Magnetization steps of spins 1 on a 15-site fragment of the kagome lattice

All 15 sites have spin s = 1. H = Σ J Sᵢ·Sⱼ over 18 bonds:
J = 1 on the path 5–6–…–11, 1–2, 1–3, 2–3, 2–4, 4–8, 4–9, 7–12, 8–12, 12–14, 13–14, 13–15, 14–15
Bound the lowest energy E(S) of each total spin. With M the total Sᶻ, which M are provably the ground state's in H − hM?

Bounds on E(S) are rounded outwards (lower ones down, upper ones up), and the largest ε is rounded up. Gaps, steps and percentages come from the printed numbers.

The polarized state has E(15) = 18×1 = 18. A magnon Σ uᵢS⁻ᵢ lowers this by ε if εuᵢ = Σⱼ J sⱼ(uᵢ − uⱼ). Here Σⱼ J sⱼ is 2 on {1,3,6,10,13,15}, 3 on {2,4,7,9,12,14}, 1 on {5,11} and 4 on {8}, which leads to ε(ε − 3)²(ε² − 4ε + 1)(ε⁴ − 9ε³ + 25ε² − 23ε + 3)(ε⁶ − 17ε⁵ + 110ε⁴ − 336ε³ + 484ε² − 281ε + 45) = 0. The largest ε is just under 5.3645. With each spin split into 2s spins 1/2, magnons are bosons whose hard cores and SᶻSᶻ repulsion (J > 0) only raise the energy, so E(15 − k) ≥ 18 − 5.3645k, and ε is the saturation field.

For S = 5, split H − 2M into solvable pieces, whose minima add up to a lower bound. S(A) sums the spins on the sites A, and a ⊗ b → c gives the sizes of two spins and of their sum. M′ is a piece's own M:
  0.375 S₁·S₃ − 0.75M′ is least at 1 ⊗ 1 → 1: 0.375×(−1) − 0.75×1 = −1.125; likewise S₁₃·S₁₅
  0.5 S₂·S₄ − 0.5M′ is least at 1 ⊗ 1 → 0: 0.5×(−2) − 0.5×0 = −1; likewise S₁₂·S₁₄
  0.5 S₅·S₆ − M′ is least at 1 ⊗ 1 → 1: 0.5×(−1) − 1×1 = −1.5; likewise S₁₀·S₁₁
  0.5 S₆·S₇ is least at 1 ⊗ 1 → 0: 0.5×(−2) = −1; likewise S₉·S₁₀
  0.125 S₂·S(1,4) − 0.25M′ is least at 1 ⊗ 2 → 1: 0.125×(−3) − 0.25×1 = −0.625; likewise S₂·S(3,4), S₁₄·S(12,13) and S₁₄·S(12,15)
  0.25 S₂·S(1,3,4) is least at 1 ⊗ 3 → 2: 0.25×(−4) = −1; likewise S₁₄·S(12,13,15)
  0.5 S₆·S(5,7) − M′ is least at 1 ⊗ 2 → 1: 0.5×(−3) − 1×1 = −2.5; likewise S₁₀·S(9,11)
  0.3125 S(1,2,3)² − M′ is least at spin 1: 0.3125×2 − 1×1 = −0.375; likewise S(13,14,15)²
  0.5 S(4,8,9)² − M′ is least at spin 0: 0.5×0 − 1×0 = 0; likewise S(7,8,12)²
Bonds in several pieces get their full J: 0.625 + 0.25 + 0.125 = 1 on 1–2; 0.625 + 0.375 = 1 on 1–3; 0.5 + 0.25 + 2×0.125 = 1 on 2–4; 2×0.5 = 1 on 5–6, 6–7 (and bonds equivalent by symmetry). The pieces' fields total 1 + 0.75 + 0.25 = 2 on 1, 3, 13, 15; 1 + 0.5 + 2×0.25 = 2 on 2, 4, 12, 14; 2×1 = 2 on 5…11. Subtract the squares' s(s+1) terms, 9.75. The sum is −2×1.125 − 2×1 − 2×1.5 − 2×1 − 4×0.625 − 2×1 − 2×2.5 − 2×0.375 − 9.75 = −29.25, so at M = S, E(S) ≥ −29.25 + 2S.

A moment bound minimizes ⟨H⟩ requiring only ⟨O†O⟩ ≥ 0 for spin polynomials O of a given degree, and that S² acts as S(S+1) in the moments used. From degree 2 it also uses two facts about a sector's lowest state: ⟨[H, Sᵢ·Sⱼ×Sₖ]⟩ = 0, and ⟨[O, [H, O]]⟩ ≥ 0 for O = Σ c Sᵢ·Sⱼ. At S = 5 the sizes are 43 (<0.1 s) and 1771 (5 s) moments. Certified bounds on E(S), with the pieces retuned for each S:
S | multiplets | magnons ≥ | pieces ≥ | degree 1 ≥ | degree 2 ≥ | trial ≤
14 | 14 | 12.635 | 12.200 | 0.048 | 12.534 | 12.636
13 | 105 | 7.271 | 7.200 | −3.762 | 7.825 | 8.177
12 | 545 | 1.906 | 2.666 | −7.270 | 3.644 | 4.072
11 | 2170 | −3.458 | −1.334 | −10.484 | −0.127 | 0.365
10 | 6993 | −8.823 | −5.334 | −13.410 | −3.546 | −2.829
9 | 18,837 | −14.187 | −9.000 | −16.054 | −6.640 | −5.880
8 | 43,290 | −19.552 | −12.000 | −18.314 | −9.417 | −8.843
7 | 85,995 | −24.916 | −14.667 | −20.005 | −11.858 | −11.417
6 | 148,785 | −30.281 | −17.200 | −21.288 | −13.886 | −13.411
5 | 224,796 | −35.645 | −19.250 | −22.308 | −15.456 | −15.151
4 | 295,659 | −41.010 | −20.667 | −23.071 | −16.689 | −16.190
3 | 334,425 | −46.374 | −22.000 | −23.596 | −17.567 | −17.230
2 | 315,420 | −51.739 | −22.000 | −23.900 | −18.139 | −17.634
1 | 227,475 | −57.103 | −22.000 | −24.001 | −18.418 | −17.989
0 | 83,097 | −62.468 | −22.000 | −23.828 | −18.435 | −17.943

Relative to the spectrum's width, about 18 + 17.989 = 35.989, the worst gaps to the trial energies are 124% for magnons (at S = 0), 13% for pieces (at S = 3), 35% for degree 1 (at S = 14) and 2.1% for degree 2 (at S = 9).

M = S is lowest wherever its trial energy − hS is below the lower bound − hS′ of every other spin S′. That proves these steps below saturation:
  M = 14 between h = 12.636 − 7.825 = 4.811 and 18 − 12.636 = 5.364
This, at 14/15 of the full M, spans 10% of the saturation field. The table leaves M = 0, 1, 2, 3, 4, 5, 6, 7, 8, 9, 10, 11, 12 and 13 undecided.